Sturmian bounds for H₇⁶⁺ as a piece of the triangular lattice

Nuclei 1–7, each of charge 1, are fixed in the xy plane at (0,1), (1,0), (1,2), (2,3), (3,0), (3,2) and (4,1), with x in units of 0.5 and y in units of 0.5√3. An electron in ℝ³, at distances r₁, …, r₇ from them, has H = −½Δ − 1/r₁ − … − 1/r₇ in atomic units. We enclose its ground energy E.

Bounds are rounded outwards (lower ones down, upper ones up), and the ratios Mv/v up for E's lower bound and down for its upper one. Gaps and percentages of −E come from the printed bounds.

The point group C₂v makes the sites within {1,7}, {2,5} and {3,6} equivalent. The table gives the distances Rᵢⱼ, the potential of the other charges Zⱼ, and ⟨H⟩ (rounded up) in each nucleus's own 1s orbital. Distances, overlaps and matrices are shown rounded, but used unrounded.
site | to 1 | to 2 | to 3 | to 4 | to 5 | to 6 | to 7 | Σ Zⱼ/Rᵢⱼ | 1s energy
1 | 0 | 1 | 1 | 2 | 1.73 | 1.73 | 2 | 4.15 | −3.95
2 | 1 | 0 | 1.73 | 2.65 | 1 | 2 | 1.73 | 4.03 | −3.85
3 | 1 | 1.73 | 0 | 1 | 2 | 1 | 1.73 | 4.65 | −4.21
4 | 2 | 2.65 | 1 | 0 | 2.65 | 1 | 2 | 3.76 | −3.64
Site 3 gives E ≤ −4.21, and merging all 7 units of charge gives E ≥ −24.5.

In the inner product of −½Δ + k²/2, k/rᵢ = Σₙ Pᵢₙ/n, where Pᵢₙ projects on the n² Sturmians of shell n about site i (hydrogen orbitals, all with exponent k). So H ≥ −k²/2 exactly when K = Σ ZᵢPᵢₙ/n is at most k (Birman–Schwinger). Past shell N, replacing 1/n by 1/(N+1) raises K and gives a lower bound on E, while replacing it by 0 gives an upper bound. As Σₙ Pᵢₙ = 1, either leaves a finite matrix.

For N = 1, K ≤ 3.5 + ½Σ ZᵢPᵢ₁, and that sum's nonzero eigenvalues are those of Mᵢⱼ = S(Rᵢⱼ)Zⱼ, with the overlap S(R) = (1+kR)e^(−kR). For a positive v, the top one lies between the least and greatest (Mv)ᵢ/vᵢ (Collatz–Wielandt). At k = 4.2, S(1) = 0.078, S(1.73) = 0.0057, S(2) = 0.0021 and the rest are under 0.0005. Here are M, with its columns summed over equivalent sites, and a v:
M | 1,7 | 2,5 | 3,6 | 4 | v | Mv/v
1 | 1.002 | 0.084 | 0.084 | 0.002 | 1 | 1.172
2 | 0.084 | 1.078 | 0.008 | <0.001 | 1 | 1.170
3 | 0.084 | 0.008 | 1.078 | 0.078 | 1 | 1.248
4 | 0.004 | <0.001 | 0.156 | 1 | 1 | 1.161
So K ≤ 3.5 + 1.248/2 ≤ 4.2, and E ≥ −8.82.
For the upper bound, K ≥ Σ ZᵢPᵢ₁. At k = 2.15, S(1) = 0.367, S(1.73) = 0.114, S(2) = 0.072 and S(2.65) = 0.023. Here are M, with its columns summed over equivalent sites, and a v:
M | 1,7 | 2,5 | 3,6 | 4 | v | Mv/v
1 | 1.072 | 0.481 | 0.481 | 0.072 | 9 | 2.151
2 | 0.481 | 1.367 | 0.186 | 0.023 | 8 | 2.186
3 | 0.481 | 0.186 | 1.367 | 0.367 | 11 | 2.162
4 | 0.144 | 0.045 | 0.734 | 1 | 8 | 2.216
So K reaches 2.151 ≥ 2.15, and E ≤ −2.31125.

More shells, with k tuned, give these bounds in interval arithmetic. Only functions invariant under C₂v are needed, as the ground state is positive.
N | functions | tail 7/(N+1) | lower | upper | gap/(−E) | time
1 | 4 | 7/2 | −8.44 | −2.33 | 117% | 70 ms
2 | 15 | 7/3 | −5.84 | −3.66 | 42% | 30 ms
3 | 37 | 7/4 | −5.36 | −4.64 | 14% | 30 ms
4 | 73 | 7/5 | −5.27 | −5.06 | 4.0% | 40 ms
6 | 202 | 1 | −5.240 | −5.204 | 0.69% | 80 ms
8 | 430 | 7/9 | −5.234 | −5.220 | 0.27% | 0.2 s
12 | 1295 | 7/13 | −5.2307 | −5.2264 | 0.082% | 2.9 s
14 | 1988 | 7/15 | −5.2302 | −5.2272 | 0.057% | 6.6 s
From N = 8 to 14 the gap falls like N^−2.8. The upper bound passes site 3's −4.21 by N = 3. An uncertified Ritz calculation in 337 Gaussians gives −5.2290.

A cut only misprices the weight beyond it. Here, uncertified, are the N = 14 trial state's weights ⟨Pᵢₙ⟩ in percent, the Gaussians' ⟨1/rᵢ⟩ = −∂E/∂Zᵢ, and the same derivative of the N = 2 lower bound.
site | n=1 | 2 | 3 | 4 | 5 | n>5 | ⟨1/rᵢ⟩ | at N=2
1 | 14.0 | 29.8 | 32.7 | 17.0 | 3.9 | 2.6 | 0.903 | 1.14
2 | 9.1 | 22.4 | 30.7 | 23.1 | 9.4 | 5.3 | 0.778 | 1.05
3 | 29.3 | 37.7 | 22.9 | 7.0 | 1.7 | 1.4 | 1.16 | 1.50
4 | 8.3 | 24.3 | 33.4 | 21.1 | 7.9 | 5.0 | 0.783 | 1.20
So ⟨−½Δ⟩ ≈ −5.229 + 2×0.903 + 2×0.778 + 2×1.16 + 0.783 ≈ 1.2. Cutting only some sites from 8 shells to 2 drops the lower bound from −5.234 to −5.467 for {2,5} (4.5% of −E), −5.349 for {1,7} (2.2%), −5.325 for {4} (1.7%) and −5.293 for {3,6} (1.1%).

Changing the charge of {1,7}, at N = 8:
charge | E
0.25 | [−3.973, −3.961]
0.5 | [−4.374, −4.361]
0.75 | [−4.793, −4.781]
1 | [−5.234, −5.220]
1.25 | [−5.698, −5.681]
1.5 | [−6.190, −6.166]
E is concave in it, with slope −2⟨1/r₁⟩. So the chords from 1 to 0.75 and 1.25 prove 0.85 ≤ ⟨1/r₁⟩ ≤ 0.956.